Bounds on ground-state correlations in the Kondo–Heisenberg model on the square lattice at n = 1/5

Spin-½ electrons move on an infinite two-dimensional lattice. Each site i also has a localized spin ½, labelled i′. The bond vectors, in the lattice basis, are (1,0), (0,1). Each site has four bonds.

  H = Σ_bonds [−t T_ij + J′ S_i′·S_j′] + Σ_sites J_K S_i·S_i′,

with T_ij = Σ_σ (c†_iσ c_jσ + h.c.), n_i = n_i↑ + n_i↓ and S_i the spin at i. Here t = 1, J′ = 0.2 and J_K = 4. There are n = 1/5 electrons per site, and e is the ground-state energy per site. What can be proved about ⟨S(00)·S(00′)⟩ and ⟨d(00)⟩, with d_i = n_i↑ n_i↓, and about other local means, in any ground state averaged over the translations and point symmetries of H? Sites are named by position, so 10 is the site at (1,0).

Bounds and proved ranges are rounded outwards (lower ends down, upper ends up), and a tiny safety margin can shift even round values. Percentages and ratios come from the printed numbers.

Averaging also over spin rotations changes none of the means bounded here. The state's expectation values (moments) have the given density, and obey four more kinds of constraint. Minimizing and maximizing a mean over all symmetric moments that do so is a semidefinite program, whose dual certifies the range.

Positivity: ⟨O†O⟩ ≥ 0 for every O on one bond, and for all linear combinations of the following. Operators are taken from windows: those of radius 0 to 3, counted in bonds, around the site 00 hold 1, 5, 13 and 25 sites. The largest supplies c_i; {b_i, S_i′ c_i}. That of radius 1 supplies S_i; {n_i, n_i², S_i S_i′}; c_i c_i; c†_i c_j; c_i c_j; ñ_i c_j; S_i c_j; c†_i c_j c_j; S_i S_j; S_i c_l. Here a pair i, j is a bond; l is two bonds from i; ñ_i = n_i − 1; b_iσ = (2n_i,−σ − 1)c_iσ. Adjoints and all spin components are included, and an index may be primed. These involve 801 moments and give e ≥ −1.141.

Energy: a ground state lies below every trial state. Uncorrelated sites, filled at random so as to minimize just the on-site terms, have energy −0.6. A Fermi sea among frozen local spins (hardly any net spin) gives e ≤ −0.809. Separate strips holding 4/5 of the bonds, in matrix-product states of bond dimension 120, give e ≤ −0.977. So the moments' energy is held below −0.977.

Stationarity: ⟨[H, O]⟩ = 0 for every number-conserving O. A search among O of low degree gave six independent equations with no new moments, raising the bound to −1.140.

Stability: the state is a ground state of H − μN for some chemical potential μ, so ⟨O†[H − μN, O]⟩ ≥ 0. This is imposed for linear combinations of one-site operators from the window of radius 1. Since μ is unknown, they have to conserve N. For Hermitian O it is the sum rule ⟨[O, [H, O]]⟩ ≥ 0, and with X_ij = Σ_σ (c†_iσ c_jσ + h.c.) n_i,−σ:
  O = n(00) gives 4⟨T(00,01)⟩ ≥ 0;
  O = d(00) gives 4⟨X(00,01)⟩ ≥ 0;
  O = Sᶻ(00) gives −(8/3)⟨S(00)·S(00′)⟩ + ⟨T(00,01)⟩ ≥ 0.

The table has the proved ranges as constraints are added, and then as some are weakened again.
constraints | ⟨S(00)·S(00′)⟩ | ⟨d(00)⟩ | seconds
single bonds and energy | −0.151 to 0.023 | 0.0000 to 0.0785 | 0.1
positivity and energy | −0.151 to −0.031 | 0.0000 to 0.0321 | 12
+ stationarity | −0.151 to −0.043 | 0.0000 to 0.0253 | 13
+ stability | −0.151 to −0.043 | 0.0000 to 0.0253 | 15
all four, with the mean-field ceiling −0.809 | −0.151 to −0.003 | 0.0000 to 0.0443 | 14
no energy ceiling | −0.151 to 0.020 | 0.0000 to 0.1001 | 13
no energy ceiling and no stability | −0.151 to 0.051 | 0.0000 to 0.1001 | 9
For ⟨S(00)·S(00′)⟩, stationarity narrows the range by 10%. With no ceiling it is 1.6 times as wide, and there stability cuts 15% of the range. For ⟨d(00)⟩, stationarity narrows the range by 21%. With no ceiling it is 4.0 times as wide.

With all constraints, and P_ij = c†_i↑ c†_i↓ c_j↓ c_j↑ + h.c., the proved ranges are these, beside uncertified values.
mean | bonds apart | proved range | best trial state | mean field
⟨d(00)⟩ | 0 | 0.0000 to 0.0253 | 0.0014 | 0.0092
⟨T(00,01)⟩ | 1 | 0.131 to 0.329 | 0.206 | 0.326
⟨T(01,10)⟩ | 2 | −0.100 to 0.313 | 0.103 | 0.287
⟨T(00,20)⟩ | 2 | −0.185 to 0.298 | 0.045 | 0.197
⟨S(00)·S(00′)⟩ | 0 | −0.151 to −0.043 | −0.128 | −0.014
⟨S(00′)·S(01′)⟩ | 1 | −0.394 to 0.213 | −0.134 | −0.250
⟨S(00)·S(01)⟩ | 1 | −0.031 to 0.017 | −0.002 | −0.011
⟨S(00′)·S(20′)⟩ | 2 | −0.695 to 0.250 | −0.028 | 0.250
⟨S(01′)·S(10′)⟩ | 2 | −0.628 to 0.250 | 0.028 | 0.250
⟨S(00)·S(20)⟩ | 2 | −0.083 to 0.042 | −0.0004 | −0.003
⟨S(01)·S(10)⟩ | 2 | −0.059 to 0.036 | −0.001 | −0.007
⟨n(00) n(01)⟩ | 1 | 0.000 to 0.140 | 0.022 | 0.027
⟨n(01) n(10)⟩ | 2 | 0.000 to 0.207 | 0.036 | 0.029
⟨n(00) n(20)⟩ | 2 | 0.000 to 0.215 | 0.021 | 0.035
⟨P(00,01)⟩ | 1 | −0.040 to 0.048 | 0.002 | 0.013

The sign of the spin correlation is antiferromagnetic for ⟨S(00)·S(00′)⟩, and left open for ⟨S(00′)·S(01′)⟩, ⟨S(00)·S(01)⟩, ⟨S(00′)·S(20′)⟩, ⟨S(01′)·S(10′)⟩, ⟨S(00)·S(20)⟩ and ⟨S(01)·S(10)⟩. The ranges exclude the mean-field value of ⟨S(00)·S(00′)⟩. The energy itself is known to 43% of the 0.377 gained over the uncorrelated sites: −1.140 ≤ e ≤ −0.977.